Exactly solvable pieces for the mixed-spin (1, 1/2) Heisenberg model on a bond-depleted triangular lattice, J = (1, 1/4)

Spins 1 (A sites) and 1/2 (B sites) sit on an infinite triangular lattice with 1/4 of its bonds removed. Its 2D cell has four sites (A1 to A3, B), and A2(1,0) is A2 shifted by (1,0) cells. Each cell's nine bonds form two symmetry classes:
class 1, J₁ = 1: A1–A2, A1–A2(1,0), A1–A3, A1–A3(0,1), A2–A3, A2–A3(−1,1) (making a connected net)
class 2, J₂ = 1/4: A1–B(0,1), A2–B, A3–B(1,0) (making three-arm stars)
H = Σ J Sᵢ·Sⱼ counts each bond once, with ħ = 1. Bound the ground-state energy per site, e.

Decimal bounds are rounded outwards (lower ones down, upper ones up). Gaps and percentages come from the printed numbers.

Let cₖ be the mean of ⟨S·S⟩ over class k. The classes have 3/2 and 3/4 bonds per site, so e = (3/2)c₁ + (3/16)c₂. An operator inequality on a small piece, averaged over its symmetry copies, constrains c₁ and c₂ in any state. Minimizing e under such constraints gives a lower bound. A piece's sites are numbered as listed, and a sum of spins shares its letter with its quantum number.

Single bonds allow −2 ≤ c₁ ≤ 1 for spins 1 and 1 and −1 ≤ c₂ ≤ 1/2 for spins 1/2 and 1, so e ≥ −51/16, with the optimum c = (−2, −1).

Stars.
(a) On the four-arm star {A1, A2, A3, A2(1,0), A3(0,1)}, K = S₂+S₃+S₄+S₅ and T = S₁+K give S₁·K = (1/2)T(T+1) − (1/2)K(K+1) − 1, with minimum −5 at (K, T) = (4, 3) (next −4 at (3, 2), then −3 at (2, 1)). Its four bonds of class 1 give 4c₁ ≥ −5, which the last optimum's −8 violates.
(b) On the five-arm star {A1, B(0,1), A2, A3, A2(1,0), A3(0,1)}, K = S₂+…+S₆ and T = S₁+K give S₁·K = (1/2)T(T+1) − (1/2)K(K+1) − 1, with minimum −11/2 at (K, T) = (9/2, 7/2) (next −9/2 at (7/2, 5/2), then −7/2 at (5/2, 3/2)). Its bonds 1–3, 1–4, 1–5, 1–6 (class 1) and 1–2 (class 2) give 4c₁ + c₂ ≥ −11/2, which the last optimum's −9 violates.
By (a) and (b), e = (3/16)(4c₁) + (3/16)(4c₁ + c₂) ≥ −15/16 − 33/32 = −63/32, now at c = (−5/4, −1/2).

Simplices.
(c) On the triangle {A1, A2, A3}, T = S₁+S₂+S₃ gives S₁·S₂ + S₁·S₃ + S₂·S₃ = (1/2)T(T+1) − 3, with minimum −3 at T = 0 (next −2 at 1, then 0 at 2). Its three bonds of class 1 give 3c₁ ≥ −3, which the last optimum's −15/4 violates.
The new optimum also rests on a piece of an earlier kind.
(d) On the three-arm star {B, A2, A1(0,−1), A3(−1,0)}, K = S₂+S₃+S₄ and T = S₁+K give S₁·K = (1/2)T(T+1) − (1/2)K(K+1) − 3/8, with minimum −2 at (K, T) = (3, 5/2) (next −3/2 at (2, 3/2), then −1 at (1, 1/2)). Its three bonds of class 2 give 3c₂ ≥ −2, which the last optimum's −3/2 satisfies.
By (d) and (c), e = (1/16)(3c₂) + (1/2)(3c₁) ≥ −1/8 − 3/2 = −13/8, now at c = (−1, −2/3).

Complete multipartite pieces gain nothing, as c = (−1, −2/3) still satisfies the one inequality kept for these pieces: 2c₁ + 2c₂ ≥ −9/2, from equal weights on the square {B(0,1), A3(0,1), A1, A2(0,1)} (opposite corners first).

Pieces with weighted inner bonds.
(e) On the bow tie {A1, A2, A3, A2(1,0), A3(0,1)}, K = S₂+S₃, L = S₄+S₅, M = K+L and T = S₁+M give 2S₁·M + S₄·S₅ + S₂·S₃ = T(T+1) − M(M+1) + (1/2)L(L+1) + (1/2)K(K+1) − 6, with minimum −8 at (K, L, M, T) = (1, 1, 2, 1), (1, 2, 3, 2) and (2, 2, 4, 3) (next −7 at (0, 1, 1, 0) and (0, 2, 2, 1)), up to swapping like groups of sites. Its six bonds of class 1, counted with their weights, give 10c₁ ≥ −8, which the last optimum's −10 violates.
(f) On the 6-site piece {A1, B(0,1), A2, A3, A2(1,0), A3(0,1)}, K = S₃+S₄, L = S₅+S₆, M = S₂+K+L and T = S₁+M give 2S₁·M + S₅·S₆ + S₃·S₄ = T(T+1) − M(M+1) + (1/2)L(L+1) + (1/2)K(K+1) − 6, with minimum −9 at (K, L, M, T) = (1, 1, 5/2, 3/2), (1, 2, 7/2, 5/2) and (2, 2, 9/2, 7/2) (next −8 at (0, 1, 3/2, 1/2) and (0, 2, 5/2, 3/2)), up to swapping like groups of sites. Its bonds 1–3, 1–4, 1–5, 1–6, 3–4, 5–6 (class 1) and 1–2 (class 2), counted with their weights, give 10c₁ + 2c₂ ≥ −9, which the last optimum's −34/3 violates.
By (e) and (f), e = (9/160)(10c₁) + (3/32)(10c₁ + 2c₂) ≥ −9/20 − 27/32 = −207/160, now at c = (−4/5, −1/2).

Trial states give upper bounds.
Point the spins in a plane, with A1 at 0°, A2 at 120°, A3 at 240°, B at 300°, and turn them by 120° and 240° per cell along the two axes. Then c₁ = cos 120° and c₂ = (1/2)cos 180°, so e ≤ −27/32 = −0.84375.
Put A3 and B down and A1 and A2 up, reversing with each step along the first axis. Then 4 of 6 and 3 of 3 bonds are antiparallel, so c = (−1/3, −1/2) and e ≤ −19/32 = −0.59375.
On each antiparallel bond of class 1, with i up and j down, now apply exp(−2iθ SˣᵢSʸⱼ), and write s = sin θ, u = cos θ. These gates commute, and a partner of spin S shortens a site's mean spin by u^(2S). Summing 2S over a site's partners gives m = 6 (A1, A3), 4 (A2) and 0 (B). With g = uᵐ⁻¹, a gated bond's ⟨S·S⟩ is multiplied by gᵢgⱼ + s(gᵢ + gⱼ), and any other's by u^(2S) for each partner that its ends don't share:
  c₁ = (1/3)u⁶ − (1/3)u⁸ − (1/3)u¹⁰ − (1/3)su³ − su⁵
  c₂ = −(1/6)u⁴ − (1/3)u⁶
At s = 0.25, c ≈ (−0.51263, −0.42114) and e ≤ −0.8479.
Or isolate the triangle {A1, A2, A3}, repeated in every cell, and leave the other spin unpolarized. Rotation-averaged ground states make all other bonds vanish. On {A1, A2, A3}, the levels are those of (c). So e ≤ (−3)/4 = −3/4 = −0.75.

Each row keeps the pieces above it, except in the last column. Gaps run from the exact fractions above to the −0.8479 of the gated state, relative to its magnitude.
pieces added | inequalities kept for these pieces (the strongest for each left side) | e ≥ | gap | e ≥ from these and single bonds
single bonds | 4 | −3.1875 | 276% | −3.1875
stars | 6 | −1.9688 | 132% | −1.9688
simplices | 1 | −1.6250 | 92% | −1.6875
complete multipartite pieces | 1 | −1.6250 | 92% | −3.0469
pieces with weighted inner bonds | 13 | −1.2938 | 53% | −1.2938
The last column also rests on:
  for simplices, e = (3/16)c₂ + (1/2)(3c₁) ≥ −3/16 − 3/2 = −27/16
  for complete multipartite pieces, e = (21/16)c₁ + (3/32)(2c₁ + 2c₂) ≥ −21/8 − 27/64 = −195/64
Of the inequalities kept in all rows together, 14 aren't printed above, as no bound in the table needs them.

So −1.2938 ≤ e ≤ −0.8479. The gated state leaves slack 2.8737 in (e) and 3.0314 in (f). Multiplied by 9/160 and 3/32, that is 36% and 64% of the gap of 0.4459. With e ≤ −0.8479, single bonds and the lettered inequalities force −0.800 ≤ c₁ ≤ −0.481; c₂ ≥ −0.667.

Varying J₂ alone needs no new inequality. The bound is then a broken line:
J₂ | optimal c | e ≥
0 to 2/5 | (−4/5, −1/2) | −6/5 − (3/8)J₂
2/5 to 2 | (−23/30, −2/3) | −23/20 − (1/2)J₂